Proving the ground-state spin of a seven-site cluster with 14 bonds as a hopping varies

The seven sites have one orbital each, and the 14 bonds are 1–2–…–7, 1–3, 1–4, 1–5, 1–6, 1–7, 2–7, 3–6 and 4–7. The Hamiltonian is H = −t Σ hᵢⱼ + Σ εᵢnᵢ + U Σ nᵢ↑nᵢ↓, where hᵢⱼ = Σσ (c†ᵢσ cⱼσ + h.c.) hops along a bond. Here t = 1 and U = 4, so energies are in units of t. The site energy εᵢ is −3 on sites 3, 4, 6 and 7, and 0 elsewhere.

Let H(λ) be this Hamiltonian with the hopping on 1–3, 1–4, 1–6 and 1–7 multiplied by λ. E(S) is the finite model's lowest energy with eight electrons and total spin S. Which spin is lowest at each point of 0.2 ≤ λ ≤ 0.8?

Lower bounds are rounded down, intervals where the spin is proved are rounded inwards, and those that contain a crossing outwards. Percentages come from the printed intervals.

Values on a grid prove nothing in between, but each E is a minimum of functions linear in λ, and so is concave. It therefore lies above the chord through any two lower bounds, between their points, and below the straight line ⟨H(λ)⟩ of any one trial state, whose slope is that state's hopping energy on the scaled bonds per unit λ. The lower bounds below come from verified Cholesky factorizations (the numbers of multiplets are 490 for S = 0 and 588 for S = 1; 0.4 s in all), and the lines from the lowest state at each point, rounded upwards.

λ | E(0) ≥ | line above E(0) | E(1) ≥ | line above E(1) | other spins ≥
0.2 | −16.3548 | −16.3591 + 0.0219λ | −16.3726 | −16.334 − 0.1923λ | −15.0014
0.4 | −16.3751 | −16.2845 − 0.2262λ | −16.4507 | −16.2125 − 0.5952λ | −15.1119
0.448 | −16.4810 | −15.3831 − 2.4502λ | −16.4818 | −16.167 − 0.7025λ | −15.1453
0.46 | −16.5105 | −15.3742 − 2.47λ | −16.4904 | −16.1543 − 0.7304λ | −15.1541
0.8 | −17.4204 | −15.1475 − 2.841λ | −16.9056 | −15.4621 − 1.8042λ | −15.4743

The lines above E(0) from λ = 0.46 and 0.8 meet at λ ≈ 0.61105, at a height of −16.8835. The nearest rival chord, under E(1), is at −16.6749 there and clears both ends too, so S = 0 on that whole interval. Between λ = 0.4 and 0.448, the chord under E(0) minus the line −16.2125 − 0.5952λ above E(1) goes from 0.07548 to −0.0018504, which gives S = 1 from 0.4 up to 0.446. Between λ = 0.46 and 0.448, the chord under E(1) minus the line −15.3742 − 2.47λ above E(0) goes from 0.0200 to −0.00104, which gives S = 0 from 0.46 down to 0.449. The points were chosen one at a time, each near the middle of a long stretch that was still open. Using every interval's chords and the lines from its two ends, they decide this much:

point added | proved | share of the range left open
0.2 and 0.8 | S = 1 on (0.2, 0.211); S = 0 on (0.537, 0.8) | 54%
0.4 | S = 1 on (0.2, 0.437); S = 0 on (0.498, 0.8) | 10%
0.46 | S = 1 on (0.2, 0.4467); S = 0 on (0.449, 0.8) | 0.38%
0.448 | S = 1 on (0.2, 0.4484); S = 0 on (0.4486, 0.8) | 0.033%

The triplet and the singlet cross somewhere in 0.4484 ≤ λ ≤ 0.4486. At λ = 0.448 their lines' slopes are −0.7025 and −2.4502, so raising λ favours the singlet.